The equation of state of the depleted Kondo model on the dimerized chain

Spin-½ electrons move on an infinite one-dimensional lattice with sites A and B in each cell. Each site i of kind B also has a localized spin ½, labelled i′. Each cell's bonds, with the far end's cell offset in brackets, are of two types:
  α (strong): A–B, with t = 1
  β (weak): B–A(1), with t = 0.7
Each site has two bonds.

  H = −Σ_bonds t T_ij + Σ_sites J_K S_i·S_i′,

with T_ij = Σ_σ (c†_iσ c_jσ + h.c.), n_i = n_i↑ + n_i↓ and S_i the spin at i. Here J_K = 0 on A; J_K = 4 on B. Let e(n) be the ground-state energy per site at n electrons per site. What do bounds on it prove about the chemical potential, the charge gap at n = 3/2 and phase separation?

Bounds are rounded outwards (lower ones down, upper ones up). Percentages come from the printed numbers.

Lower bounds come from Anderson's argument. In a symmetry-averaged state equivalent terms have equal means, so one cell of H − μ Σ n_i has the same mean as any cluster operator h with the same total coefficient for each type of term. That mean is at least the lowest level of h over all particle numbers. The coefficients are optimized on the sites A0 B0 A1, and then on A0 B0 A1 B1 A2, there with T_ij and S_i·S_j allowed on further pairs, in 0.5 s a point. Sites are named by position, so B1 is site B of cell 1. Upper bounds are from matrix-product states of bond dimension up to 56. The gap between the two is given relative to the energy that the upper bound gains over uncorrelated sites, filled at random so as to minimize just the on-site terms.

At n = 3/2, with sites numbered from 1 as listed, the coefficients on three sites, at μ = 0.25, round to
  h = −T_12 − 0.7 T_23 + 4 S_2·S_2′ − 0.17 n_1 − 0.08 n_3 − 0.25 n_2.
With 0, 1, 2, … electrons the lowest levels are about 0.00, −3.67, −3.97, −4.11, −4.197, −4.197, −1.00. The proved minimum gives e ≥ [−4.1975 + 0.25 × 3]/2 ≥ −1.7238. A separate certificate, not shown, has less rounded coefficients, and its own minimum over all particle numbers gives −1.7234.

The table's other lower bounds, including all those on 5 sites, come from separate certificates that are not shown. Unless stated otherwise, what follows uses the better lower bound in each row. Each certificate holds at every density, as a line of slope μ below e(n).
n | lower bound, 3 sites | lower bound, 5 sites | upper bound | uncorrelated sites | gap | the better bound's line
1/4 | −0.9419 | −0.9027 | −0.8885 | −0.7500 | 10% | −0.0677 − 3.34n
1/2 | −1.7234 | −1.7166 | −1.7155 | −1.5000 | 0.51% | −1.0591 − 1.315n
3/4 | −1.7846 | −1.7689 | −1.7632 | −1.5000 | 2.2% | −1.6699 − 0.132n
1 | −1.7870 | −1.7813 | −1.7770 | −1.5000 | 1.6% | −1.7813
5/4 | −1.7846 | −1.7689 | −1.7632 | −1.5000 | 2.2% | −1.9339 + 0.132n
3/2 | −1.7234 | −1.7166 | −1.7155 | −1.5000 | 0.51% | −3.6891 + 1.315n
7/4 | −0.9419 | −0.9027 | −0.8885 | −0.7500 | 10% | −6.7477 + 3.34n
Exactly, e(0) = 0 and e(2) = 0.

Since e is convex, its slopes on either side of n lie between those of any chords to a lower and a higher density. The best chords give:
  n = 1/4: μ ≥ (−0.9027 − 0)/0.25 ≥ −3.62 and μ ≤ (−1.7155 + 0.9027)/0.25 ≤ −3.25
  n = 1/2: μ ≥ (−1.7166 + 0.8885)/0.25 ≥ −3.32 and μ ≤ (−1.7632 + 1.7166)/0.25 ≤ −0.18
  n = 3/4: μ ≥ (−1.7689 + 1.7155)/0.25 ≥ −0.22 and μ ≤ (−1.7770 + 1.7689)/0.25 ≤ −0.03
  n = 1: μ ≥ (−1.7813 + 1.7632)/0.25 ≥ −0.08 and μ ≤ (−1.7632 + 1.7813)/0.25 ≤ 0.08
  n = 5/4: μ ≥ (−1.7689 + 1.7770)/0.25 ≥ 0.03 and μ ≤ (−1.7155 + 1.7689)/0.25 ≤ 0.22
  n = 3/2: μ ≥ (−1.7166 + 1.7632)/0.25 ≥ 0.18 and μ ≤ (−0.8885 + 1.7166)/0.25 ≤ 3.32
  n = 7/4: μ ≥ (−0.9027 + 1.7155)/0.25 ≥ 3.25 and μ ≤ (0 + 0.9027)/0.25 ≤ 3.62
The charge gap at n = 3/2, the jump of the slope, is at most 3.32 − 0.18 = 3.14. Chords cannot show that it is positive.

If two densities coexist, e is linear between them. That rules out these pairs, and any that enclose them:
  0 and 1/2: mixed with weights 1/2 and 1/2, they have energy at least −0.8583, but e(1/4) ≤ −0.8885;
  1/4 and 3/4: mixed with weights 1/2 and 1/2, they have energy at least −1.3358, but e(1/2) ≤ −1.7155;
  1/2 and 1: mixed with weights 1/2 and 1/2, they have energy at least −1.7490, but e(3/4) ≤ −1.7632;
  3/4 and 5/4: mixed with weights 1/2 and 1/2, they have energy at least −1.7689, but e(1) ≤ −1.7770;
  1 and 3/2: mixed with weights 1/2 and 1/2, they have energy at least −1.7490, but e(5/4) ≤ −1.7632;
  5/4 and 7/4: mixed with weights 1/2 and 1/2, they have energy at least −1.3358, but e(3/2) ≤ −1.7155;
  3/2 and 2: mixed with weights 1/2 and 1/2, they have energy at least −0.8583, but e(7/4) ≤ −0.8885.

At a given μ the density minimizes e − μn. A line a + sn and a trial value Φ of e − μn then require a + (s − μ)n ≤ Φ.
  At μ = −2 the state with n = 1/2 reaches −0.7155, so n ≥ (−0.7155 + 0.0677)/(−3.34 + 2) ≥ 0.48 and n ≤ (−0.7155 + 1.0591)/(−1.315 + 2) ≤ 0.51.
  At μ = −0.5 the state with n = 1/2 reaches −1.4655, so n ≥ (−1.4655 + 1.0591)/(−1.315 + 0.5) ≥ 0.49 and n ≤ (−1.4655 + 1.6699)/(−0.132 + 0.5) ≤ 0.56.
  At μ = 0.5 the state with n = 3/2 reaches −2.4655, so n ≥ (−2.4655 + 1.9339)/(0.132 − 0.5) ≥ 1.44 and n ≤ (−2.4655 + 3.6891)/(1.315 − 0.5) ≤ 1.51.
  At μ = 2 the state with n = 3/2 reaches −4.7155, so n ≥ (−4.7155 + 3.6891)/(1.315 − 2) ≥ 1.49 and n ≤ (−4.7155 + 6.7477)/(3.34 − 2) ≤ 1.52.